Counting the bound states of the well (2 + r)/(1 + r)⁸

In the continuum in three dimensions, H = −∇² + V(r) (ħ = 1, mass ½), with V(r) = −2500(2 + r)/(1 + r)⁸. For E = 0, −400 and −1000, limit the number N(ℓ) of levels below E with angular momentum ℓ, and the total Σ(2ℓ + 1)N(ℓ).

Limits and their constants are rounded outwards to the digits shown (lower ones down, upper ones up), before being turned into whole counts. The tables' limits and the percentages come from the printed numbers.

In t = ln r, N(ℓ) counts the levels of −d²/dt² − q below −λ², where λ = ℓ + ½ and q = r²(E − V). At E = 0, q = 2500r²(2 + r)/(1 + r)⁸, which peaks at r ≈ 0.37. As q ≤ 65.37 ≤ 8.5², only ℓ ≤ 7 can count (Hardy). Each nodal interval needs its own share of ∫q₊^p dt, where q₊ = max(q, 0) (Bargmann for p = 1, otherwise Glaser–Martin–Grosse–Thirring):
∫q₊ dt = 1000/7 ≈ 142.86, times 1/2, gives N ≤ 71.43/λ
∫q₊² dt = 19375000/3003 ≈ 6451.9, times 3/16, gives N ≤ 1210/λ³
∫q₊⁴ dt ≈ 1.9265×10⁷, times 945/8192, gives N ≤ 2223000/λ⁷
∫√q₊ dt ≈ 26.133, times 2/π, gives N ≤ 16.64, as V is monotonic (Calogero–Cohn)
Solvable wells in t, with y ∝ r^b, give both limits. Pöschl and Teller's c + Ay/(1 + y)² has ⌈(√(A + b²/4) − 2√(λ² − c))/b − ½⌉ levels. A negative count means none. Interval arithmetic proves:
(a) Aimed at ℓ = 5, y = (r/0.35)^(5/4) allows q ≥ −37.59 + 400y/(1 + y)², so N ≥ ⌈15.507 − 8√(λ² + 37.59)/5⌉.
(b) Aimed at ℓ = 0, y = (r/0.33)² allows q ≥ −1.36 + 260y/(1 + y)², so N ≥ ⌈7.577 − √(λ² + 1.36)⌉.
(c) Aimed at ℓ = 5, y = (r/0.35)² allows q ≤ 7.12 + 252y/(1 + y)², so N ≤ ⌈7.453 − √(λ² − 7.12)⌉ for λ² > 7.12.
(d) Aimed at ℓ = 0, y = (r/0.31)² allows q ≤ 0.19 + 376y/(1 + y)², so N ≤ ⌈9.209 − √(λ² − 0.19)⌉.
The table has the three integral limits that depend on λ, which are to be rounded down, and the lettered ones, which are to be rounded up. Then come the range that all the limits prove, Calogero and Cohn's included, and the true N from a validated node count.
ℓ | p=1 | p=2 | p=4 | (a) | (b) | (c) | (d) | proved | N
0 | 142.9 | 9680 | 285000000 | 5.66 | 6.30 | none | 8.97 | 7–9 | 8
1 | 47.7 | 359 | 131000 | 5.40 | 5.67 | none | 7.78 | 6–8 | 7
2 | 28.6 | 77.5 | 3650 | 4.91 | 4.81 | none | 6.75 | 5–7 | 6
3 | 20.5 | 28.3 | 346 | 4.21 | 3.88 | 5.19 | 5.74 | 5–6 | 5
4 | 15.9 | 13.3 | 59.5 | 3.33 | 2.92 | 3.83 | 4.74 | 4 | 4
5 | 12.99 | 7.28 | 14.7 | 2.32 | 1.95 | 2.65 | 3.73 | 3 | 3
6 | 10.99 | 4.41 | 4.54 | 1.21 | 0.97 | 1.53 | 2.73 | 2 | 2
7 | 9.53 | 2.87 | 1.67 | 0.007 | −0.02 | 0.45 | 1.73 | 1 | 1
The total, 204, is bracketed by 7 + 18 + 25 + 35 + 36 + 33 + 26 + 15 = 195 and 9 + 24 + 35 + 42 + 36 + 33 + 26 + 15 = 220. For ℓ ≤ 7, Bargmann alone allows 1095, and all the integrals 517. Numerically, as λ rises from ½, N drops at λ ≈ 1.042, 2.120, 3.129, 4.091, 5.020, 5.922, 6.804 and 7.668. These have Σλ ≈ 35.796 and Σλ³ ≈ 1209.8, which are 50% and 99.98% of their Lieb–Thirring limits, 71.43 and 1210.

At E = −400, q = 100r²(−4 + 50/(1 + r)⁸ + 25r/(1 + r)⁸), which peaks at r ≈ 0.21 and vanishes at 0.403. As q ≤ 35.41 ≤ 6.5², only ℓ ≤ 5 can count. The integrals are about 51.774, 1282.4, 1134800 and 12.743, so N ≤ 25.89/λ, 240.5/λ³, 131000/λ⁷ and 8.12.
Morse's c + A(2y − y²) has ⌈(√A − √(λ² − c))/|b| − ½⌉ levels.
(a) Aimed at ℓ = 4, y = r/0.21 allows q ≥ −18.22 + 53(2y − y²), so N ≥ ⌈6.780 − √(λ² + 18.22)⌉.
(b) Aimed at ℓ = 0, y = (r/0.23)^(5/4) allows q ≥ −1.92 + 34(2y − y²), so N ≥ ⌈4.164 − 4√(λ² + 1.92)/5⌉.
(c) Aimed at ℓ = 4, y = (r/0.2)³ allows q ≤ 9.87 + 108y/(1 + y)², so N ≤ ⌈3.000 − 2√(λ² − 9.87)/3⌉ for λ² > 9.87.
(d) Aimed at ℓ = 0, y = (r/0.19)² allows q ≤ 0.02 + 148y/(1 + y)², so N ≤ ⌈5.604 − √(λ² − 0.02)⌉.
ℓ | p=1 | p=2 | p=4 | (a) | (b) | (c) | (d) | proved | N
0 | 51.8 | 1930 | 16800000 | 2.48 | 2.98 | none | 5.13 | 3–6 | 4
1 | 17.3 | 71.3 | 7670 | 2.25 | 2.53 | none | 4.12 | 3–5 | 3
2 | 10.4 | 15.4 | 215 | 1.83 | 1.87 | none | 3.11 | 2–4 | 3
3 | 7.40 | 5.61 | 20.4 | 1.26 | 1.15 | 1.98 | 2.11 | 2 | 2
4 | 5.76 | 2.64 | 3.51 | 0.57 | 0.39 | 0.86 | 1.11 | 1 | 1
5 | 4.71 | 1.45 | 0.87 | −0.19 | −0.38 | −0.009 | 0.11 | 0 | 0
The total, 51, is bracketed by 3 + 9 + 10 + 14 + 9 = 45 and 6 + 15 + 20 + 14 + 9 = 64.

At E = −1000, q = 500r²(−2 + 10/(1 + r)⁸ + 5r/(1 + r)⁸), which peaks at r ≈ 0.14 and vanishes at 0.240. As q ≤ 17.17 ≤ 4.5², only ℓ ≤ 3 can count. The integrals are about 22.733, 269.35, 55535 and 8.1858, so N ≤ 11.37/λ, 50.51/λ³, 6407/λ⁷ and 5.22.
(a) Aimed at ℓ = 2, y = (r/0.14)^(5/4) allows q ≥ −4.11 + 21(2y − y²), so N ≥ ⌈3.166 − 4√(λ² + 4.11)/5⌉.
(b) Aimed at ℓ = 0, y = (r/0.15)^(3/2) allows q ≥ −0.22 + 16(2y − y²), so N ≥ ⌈13/6 − 2√(λ² + 0.22)/3⌉.
(c) Aimed at ℓ = 2, y = (r/0.13)³ allows q ≤ 3.18 + 60y/(1 + y)², so N ≤ ⌈2.130 − 2√(λ² − 3.18)/3⌉ for λ² > 3.18.
(d) Aimed at ℓ = 0, y = (r/0.11)^(5/2) allows q ≤ 0.22 + 84y/(1 + y)², so N ≤ ⌈3.200 − 4√(λ² − 0.22)/5⌉.
ℓ | p=1 | p=2 | p=4 | (a) | (b) | (c) | (d) | proved | N
0 | 22.8 | 405 | 821000 | 1.49 | 1.70 | none | 3.07 | 2–4 | 2
1 | 7.58 | 14.97 | 375 | 1.14 | 1.11 | none | 2.07 | 2–3 | 2
2 | 4.55 | 3.24 | 10.5 | 0.59 | 0.47 | 0.97 | 1.24 | 1 | 1
3 | 3.25 | 1.18 | 0.996 | −0.07 | −0.19 | 0.13 | 0.43 | 0 | 0
The total, 13, is bracketed by 2 + 6 + 5 = 13 and 4 + 9 + 5 = 18.